The three lowest ³D levels of Li⁺, with the repulsion screened at κ = 0.6

Two electrons move in continuous space around a fixed nucleus of charge 3. In atomic units,
H = p₁²/2 + p₂²/2 − 3/r₁ − 3/r₂ + exp(−0.6r₁₂)/r₁₂.
The ³D sector has L = 2, even parity and antisymmetry in the positions of 1 and 2. Its continuum starts at E∞ = −4.5, the 1s energy of Li²⁺. Enclose its lowest levels E₁ ≤ E₂ ≤ E₃, relative to the binding energies Bₖ = E∞ − Eₖ, taking the bound on E₄ from a homotopy.

Bounds and the final ranges are rounded outwards (lower ends down, upper ends up), but Ritz values along the path to the nearest. Gaps, shortfalls and margins come from the printed numbers, unless stated otherwise.

The start. Dropping exp(−0.6r₁₂)/r₁₂ leaves the hydrogenic H(0), whose lowest ³D levels are at least −5.0000 (1s3d), −4.7813 (1s4d), −4.6800 (1s5d), −4.6250 (1s6d), −4.5919 (1s7d), −4.5704 (1s8d), −4.5556 (1s9d), −4.5450 (1s10d), −4.5372 (1s11d) and −4.5313 (1s12d).

The homotopy. H(t) = H(0) + t × exp(−0.6r₁₂)/r₁₂ increases with t, so a lower bound on a level holds for all later t. Each step picks a t at which level j is still under the known bound ρ on level j + 1, and bounds level j by Temple's inequality, Eⱼ ≥ ⟨H⟩ − σ²/(ρ − ⟨H⟩), for a function of 170 terms with variance σ². It starts from H(0)'s level 5, and rounds each bound down:
t | known | ⟨H(t)⟩ | σ² | new
1 | E₅ ≥ −4.5919 | −4.61880 | 9.97e-7 | E₄ ≥ −4.6189
So the index falls from 5 to 4, and that level's Ritz value at t = 1 is −4.6188.

The lowest Ritz values along the path, in the homotopy's space of 170 terms:
t | E₁ | E₂ | E₃ | E₄
0 | −5.0000 | −4.7813 | −4.6800 | −4.6250
0.25 | −4.9835 | −4.7752 | −4.6771 | −4.6233
0.5 | −4.9685 | −4.7696 | −4.6743 | −4.6217
0.75 | −4.9550 | −4.7643 | −4.6717 | −4.6202
1 | −4.9427 | −4.7594 | −4.6692 | −4.6188

Temple and Lehmann. Take the bound on E₄ as ρ = −4.6189. No level lies between E₃ and ρ, so (H − E₃)(H + 4.6189) ≥ 0. Any ψ with ⟨H⟩ < −4.6189 and variance σ² then gives E₃ ≥ ⟨H⟩ − σ²/(−4.6189 − ⟨H⟩). Temple's bound uses the third Rayleigh–Ritz function, and Lehmann's the function that maximizes the right-hand side, among
ψ = [w₂²P(Ω) + w₁w₂P(Ω − 2) + w₁²P(Ω − 4)] exp(−3r₁ − 0.52r₂) + [w₂²P(Ω − 2) + w₁w₂P(Ω − 3)] exp(−3r₁ − 3r₂) − (1 ↔ 2),
where wⱼ = xⱼ + iyⱼ, and each P(n) is any polynomial of degree n in r₁, r₂, r₁₂ (absent for n < 0). The table gives the Ritz upper bound, that function's variance, the two lower bounds, and the gap from Lehmann to Ritz.
Ω | terms | Ritz | σ² | Temple | Lehmann | gap/B₃ | seconds
1 | 4 | −0.31 | 6.85 | – | – | – | 0.06
2 | 12 | −4.6675 | 4.864e-4 | −4.6776 | −4.6764 | 0.053 | 0.2
3 | 28 | −4.6690 | 6.95e-4 | −4.683 | −4.6712 | 0.013 | 0.3
4 | 57 | −4.66912 | 2.29e-4 | −4.6737 | −4.66949 | 0.0022 | 0.8
5 | 103 | −4.669159 | 3.23e-5 | −4.66981 | −4.669230 | 4.2e-4 | 2
6 | 171 | −4.6691634 | 2.91e-6 | −4.669222 | −4.6691734 | 5.9e-5 | 4
Up to Ω = 1 the Ritz value exceeds −4.6189, so no lower bound is given. Interval arithmetic certifies −4.6691734 ≤ E₃ ≤ −4.6691634, and the upper bound gives the scale B₃ ≈ 0.1692.

A certificate of 10 terms:
ψ = (1 − 0.3r₂ + 0.0047r₁₂ + 0.0095r₂² − 0.00058r₁₂² + 0.0012r₂³ + 0.000021r₁₂³) w₂² exp(−3r₁ − 0.52r₂) + (−0.14 − 0.78r₂ + 0.55r₁₂) w₂² exp(−3r₁ − 3r₂) − (1 ↔ 2)
has ⟨H⟩ ≈ −4.66443 and σ² ≈ 3.175e-4. Subtracting 3.175e-4/0.04553 gives E₃ ≥ −4.6715, which is 0.014 B₃ short of the upper bound. Refitting without each term in turn, with unrounded coefficients, multiplies the shortfall by 2.7, 1.7, 1.1, 1.0, 1.1, 1.4, 1.1, 1.0, 1.2, 1.6.

What mattered for E₃. With the space at Ω = 5 restricted in one way at a time, the unrounded bounds lie this far from the unrounded Ritz value at Ω = 6, in units of B₃:
restriction | terms | Ritz above | Lehmann below
full space | 103 | 2.5e-5 | 3.9e-4
without exp(−3r₁ − 3r₂) | 80 | 5.0e-4 | 9.2e-4
no r₁₂ in P | 46 | 2.1e-4 | 9.8e-4
even powers of r₁₂ in P | 65 | 6.4e-5 | 9.3e-4
P linear in r₁₂ | 75 | 3.0e-5 | 6.8e-4
P quadratic in r₁₂ | 91 | 2.5e-5 | 4.4e-4
only the factor w₂² | 76 | 2.7e-5 | 5.0e-4

Level 2. The lower bound on E₃, rounded down, now serves as ρ = −4.6692, with
ψ = [w₂²P(Ω) + w₁w₂P(Ω − 2) + w₁²P(Ω − 4)] exp(−3r₁ − 0.65r₂) + [w₂²P(Ω − 2) + w₁w₂P(Ω − 3)] exp(−3r₁ − 3r₂) − (1 ↔ 2).
Ω | terms | Ritz | σ² | Temple | Lehmann | gap/B₂ | seconds
1 | 4 | −4.758 | 9.38e-4 | −4.769 | −4.769 | 0.042 | 0.04
2 | 12 | −4.7589 | 0.00143 | −4.775 | −4.7635 | 0.018 | 0.1
3 | 28 | −4.75934 | 4.57e-4 | −4.7645 | −4.7606 | 0.0049 | 0.3
4 | 57 | −4.759415 | 6.80e-5 | −4.76017 | −4.759490 | 2.9e-4 | 0.7
5 | 103 | −4.7594217 | 7.17e-6 | −4.759502 | −4.759447 | 9.8e-5 | 2
6 | 171 | −4.7594221 | 5.18e-7 | −4.7594279 | −4.7594252 | 1.2e-5 | 4
So −4.7594252 ≤ E₂ ≤ −4.7594221, and the upper bound gives the scale B₂ ≈ 0.2594.

A certificate of 9 terms:
ψ = (1 − 0.44r₂ + 0.0056r₁₂ + 0.13r₂² − 0.00041r₁₂² − 0.015r₂³) w₂² exp(−3r₁ − 0.65r₂) + (−0.26 − 1.6r₂ + 0.34r₁₂) w₂² exp(−3r₁ − 3r₂) − (1 ↔ 2)
has ⟨H⟩ ≈ −4.71840 and σ² ≈ 0.002082. Subtracting 0.002082/0.0492 gives E₂ ≥ −4.7608, which is 0.0053 B₂ short of the upper bound. Refitted without each term in turn, the shortfall grows by factors of 1.4, 2.3, 1.0, 1.6, 1.0, 1.9, 1.1, 1.3, 1.1.

Where the slack in E₂ is. By quadrature, each range of the larger distance holds these shares of the Ritz function's probability and variance:
max(r₁, r₂) | probability at Ω = 5 | σ² at Ω = 2 | σ² at Ω = 5
below 0.2 | < 0.1% | 0.2% | 0.7%
0.2 to 1 | 0.1% | 41.7% | 43.5%
1 to 8 | 51.6% | 55.5% | 48.1%
8 to 20 | 48.3% | 2.6% | 6.5%
above 20 | < 0.1% | < 0.1% | 1.2%

Level 1. The lower bound on E₂, rounded down, now serves as ρ = −4.76, with
ψ = [w₂²P(Ω) + w₁w₂P(Ω − 2) + w₁²P(Ω − 4)] exp(−3r₁ − 1.5r₂) + [w₂²P(Ω − 2) + w₁w₂P(Ω − 3)] exp(−3r₁ − 3r₂) − (1 ↔ 2).
Ω | terms | Ritz | σ² | Temple | Lehmann | gap/B₁ | seconds
0 | 1 | −4.71 | 0.243 | – | – | – | 0.03
1 | 4 | −4.90 | 0.0498 | −5.26 | −5.08 | 0.41 | 0.05
2 | 12 | −4.9378 | 0.0109 | −5.000 | −4.9473 | 0.021 | 0.1
3 | 28 | −4.94226 | 0.00145 | −4.9503 | −4.94290 | 0.0014 | 0.3
4 | 57 | −4.942636 | 1.20e-4 | −4.94330 | −4.942676 | 9.0e-5 | 0.8
5 | 103 | −4.9426579 | 7.08e-6 | −4.942697 | −4.9426606 | 6.1e-6 | 2
6 | 171 | −4.94265896 | 3.50e-7 | −4.9426609 | −4.94265919 | 5.2e-7 | 4
Up to Ω = 0 the Ritz value exceeds −4.76, so no lower bound is given. At Ω = 2, by the unrounded values, Lehmann gives up about 0.0048 in ⟨H⟩ to cut σ² from 0.0109 to 0.00247. So −4.94265919 ≤ E₁ ≤ −4.94265896, and the upper bound gives the scale B₁ ≈ 0.4427.

A certificate of 8 terms:
ψ = (r₂ + 0.04r₁₂ − 0.19r₂² − 0.056r₁r₂ + 0.058r₁r₁₂ + 0.1r₂³ − 0.0012r₁r₁₂²) w₂² exp(−3r₁ − 1.5r₂) + (0.55) w₂² exp(−3r₁ − 3r₂) − (1 ↔ 2)
has ⟨H⟩ ≈ −4.93979 and σ² ≈ 8.45e-4. Subtracting 8.45e-4/0.17979 gives E₁ ≥ −4.9445, which is 0.0042 B₁ short of the upper bound. Refitted without each term in turn, the shortfall grows by factors of 30, 1.8, 2.6, 1.7, 1.6, 12, 1.0, 5.8.

Uncertified moments of three trial functions for E₁, where a cusp is the mean logarithmic slope of ψ at contact:
function | Ritz, Ω = 2 | Lehmann, Ω = 2 | Ritz, Ω = 6
⟨r₁⟩ = ⟨r₂⟩ | 2.130 | 1.999 | 2.264
⟨r₁₂⟩ | 3.797 | 3.538 | 4.063
⟨1/r₁₂⟩ | 0.2992 | 0.3215 | 0.2855
cusp in r₁ (Kato's value: −3) | −2.999 | −3.000 | −3.000

What the starting level buys:
start at t = 0 | steps in t | E₄ ≥ | margin over E₃'s upper bound, in B₃
E₄ ≥ −4.625 | none | −4.625 | 0.26
E₅ ≥ −4.5919 | 1 | −4.6189 | 0.30
E₆ ≥ −4.5704 | 1, 1 | −4.6189 | 0.30
E₇ ≥ −4.5556 | 1, 1, 1 | −4.6189 | 0.30
E₈ ≥ −4.545 | 1, 1, 1, 1 | −4.6189 | 0.30
E₉ ≥ −4.5372 | 1, 1, 1, 1, 1 | −4.6189 | 0.30
E₁₀ ≥ −4.5313 | 1, 1, 1, 1, 1, 1 | −4.6189 | 0.30

What follows. One unit of energy is about 27.211 eV, and the approximate values come from the lower ends. The last 2 columns show how far each lower bound falls short of the best upper one, divided by that level's scale.
k | Bₖ | ≈ Bₖ in eV | H(0) | Lehmann
1 | 0.44265896 to 0.44265919 | 12.0 | 0.13 | 5.2e-7
2 | 0.2594221 to 0.2594252 | 7.06 | 0.084 | 1.2e-5
3 | 0.1691634 to 0.1691734 | 4.60 | 0.064 | 5.9e-5
The fourth ³D level is bound by at most 0.12.